Lower bounds from spin-reflection positivity for a C₁₂H₁₂ non-Kekulé diradical with one square in the Pariser–Parr–Pople model

The molecule is C₁₂H₁₂, with the SMILES [CH2]C([CH2])=C(C(=C)C=C)C1=CC=C1. Its 12 carbons, numbered in that order, have one π orbital each, and the 12 bonds are 1–2–3, 4–5–6, 7–8, 9–10–11–12, 2–4, 4–9, 5–7 and 9–12. The Hamiltonian is H = −t Σ hᵢⱼ + U Σ nᵢ↑nᵢ↓ + Σ Vᵢⱼ(nᵢ − 1)(nⱼ − 1), where hᵢⱼ = Σσ (c†ᵢσ cⱼσ + h.c.) hops along a bond. Here t = 2.4 eV and U = 11.26 eV. The geometry is idealized as flat, with bonds of 1.4 Å, regular rings, radial bonds from the rings and 120° angles in the chains; 1–2–4–5, 2–4–5–7, 2–4–9–10 and 4–5–7–8 are trans. The last sum has each pair of atoms once. At r Å apart, Vᵢⱼ is Ohno's form U/√(1 + (Ur/14.4)²) rounded to 0.01 eV, which at the shortest distances gives 7.59 eV at 1.40 Å, 6.11 eV at 1.98 Å and 5.25 eV at 2.425 Å.

E(M) is the lowest energy of this finite lattice model with 12 π electrons and Sᶻ = M, that is, with total spin at least M. We certify these energies and the spin gap.

Bounds are rounded outwards (lower ones down, upper ones up), unless marked ≈. Differences and percentages come from the printed numbers, and errors marked < are rounded up.

Atoms 1, 3, 4, 6, 7, 10 and 12 form one sublattice, against five in the other, and we start from half the difference, M = 1. Exchange particles and holes for the down spins, with a sign on one sublattice. A state becomes a 792×792 matrix W, indexed by the occupations a of seven up electrons and b of seven down holes. H acts as L(W) = TW + WT + D∘W, where T is the spinless hopping, ∘ multiplies entries, and D(a, b) = ½Σᵢⱼ Vᵢⱼ(aᵢ − bᵢ)(aⱼ − bⱼ) with Vᵢᵢ = 11.26 eV. Moving one electron from atom 1 to 2 costs D = 11.26 − 7.59 = 3.67 eV. The matrix V has no eigenvalue below 1.66 eV, so the cross term −a·Vb is minus a Gram matrix.

Replacing a Hermitian W by |W| can't raise that term and changes no other, so some lowest state has W₀ ⪰ 0 (Lieb). If W ≻ 0 and L(W) ⪰ eW, then E(1) tr(W₀W) = tr(W₀L(W)) ≥ e tr(W₀W). This matrix form of Barta's bound needs only 792×792 factorizations for 627,264 amplitudes. The Hückel levels are ±5.647, ±4.435, ±3.645, ±1.837, ±0.950 and 0 (twice) eV. W = 1 has L(W) = 2T, so the lowest seven give e ≈ 2×(−16.514) = −33.028 eV. The best determinant found gives −22.15251 eV and a converged Lanczos vector −23.53232 eV. Errors below are measured from the latter, as shares of the correlation energy between the two, 1.37981 eV.

The matrix exp(−βT) is a projected spin-density-wave state, and multiplying its entries by exp(−gD), a Jastrow factor, keeps it positive (β and g are in 1/eV). With tr W² = 1 and δ = 10⁻⁷ added to the diagonal, the largest e and the Rayleigh quotient bracket E(1) (a dash is below −100):

β | g = 0 | g = 0.02 | g = 0.05 | g = 0.07 | g = 0.1
0.3 | [−36, −21.1] | [−26.4, −20.9] | [−25.5, −20.3] | [−25.8, −19.8] | [−26.3, −18.9]
0.5 | [–, −21.9] | [−72, −22.2] | [−27.3, −22.3] | [−24.6, −22.2] | [−25.2, −21.8]
0.7 | [–, −21.8] | [–, −22.3] | [−40, −22.77] | [−26.9, −22.85] | [−25.3, −22.69]
1.5 | [–, −21.3] | [–, −22.1] | [−66, −22.85] | [−47, −23.13] | [−35, −23.25]
3 | [–, −21.1] | [–, −21.9] | [−85, −22.77] | [−70, −23.08] | [−58, −23.26]
10 | [–, −21.1] | [–, −21.9] | [–, −22.74] | [–, −23.05] | [–, −23.24]

The best lower bound here, at β = 0.5 and g = 0.07, errs by 77%, and the best upper bound, at β = 3 and g = 0.1, by 20%. The latter state's own lower bound is worse than that of W = 1. Lanczos vectors grown from W = 1 needn't be positive, so δ is tuned for their lower bounds.

steps | least eigenvalue of W | δ | E(1) ≥ | error | E(1) ≤ | error
4 | −0.03 | 0.1 | −28.18 | 337% | −19.133 | 319%
8 | −0.01 | 0.03 | −25.13 | 116% | −22.660 | 63%
12 | −0.02 | 0.3 | −28.28 | 344% | −23.314 | 16%
16 | −0.01 | 0.3 | −29.80 | 454% | −23.498 | 2.5%
24 | −6×10⁻⁴ | 0.01 | −29.50 | 433% | −23.53169 | 0.046%
32 | −4×10⁻⁵ | 3×10⁻⁴ | −25.66 | 154% | −23.53230 | 0.0014%
48 | −5×10⁻⁷ | 10⁻⁵ | −23.64 | 7.8% | −23.53232 | <0.0008%

After 122 Lanczos steps, W's eigenvalues begin 0.895, 0.248, 0.168, 0.166 and 0.144, and 12 of the 792 are below 10⁻⁷. With δ = 10⁻⁹ it proves −23.53233 ≤ E(1) ≤ −23.53232 eV, in 11 s. Other sectors go the same way.

M | size of W | free electrons | E(M) ≥ | E(M) ≤ | E(M) − E(M − 1)
0 | 924 | −33.028 | −23.5324 | −23.5323 | –
1 | 792 | −33.028 | −23.5324 | −23.5323 | [−0.0001, 0.0001]
2 | 495 | −31.128 | −22.1304 | −22.1303 | [1.4019, 1.4021]
3 | 220 | −27.454 | −19.6040 | −19.6039 | [2.5263, 2.5265]
4 | 66 | −20.164 | −14.2156 | −14.2155 | [5.3883, 5.3885]
5 | 12 | −11.294 | −7.7686 | −7.7685 | [6.4469, 6.4471]
6 | 1 | 0.000 | 0.0000 | 0.0000 | [7.7685, 7.7686]

So E(1) belongs to a triplet, no state lies more than 0.0001 eV below it, and the lowest state of higher spin is 1.4019 to 1.4021 eV above it, against 1.900 eV for free electrons.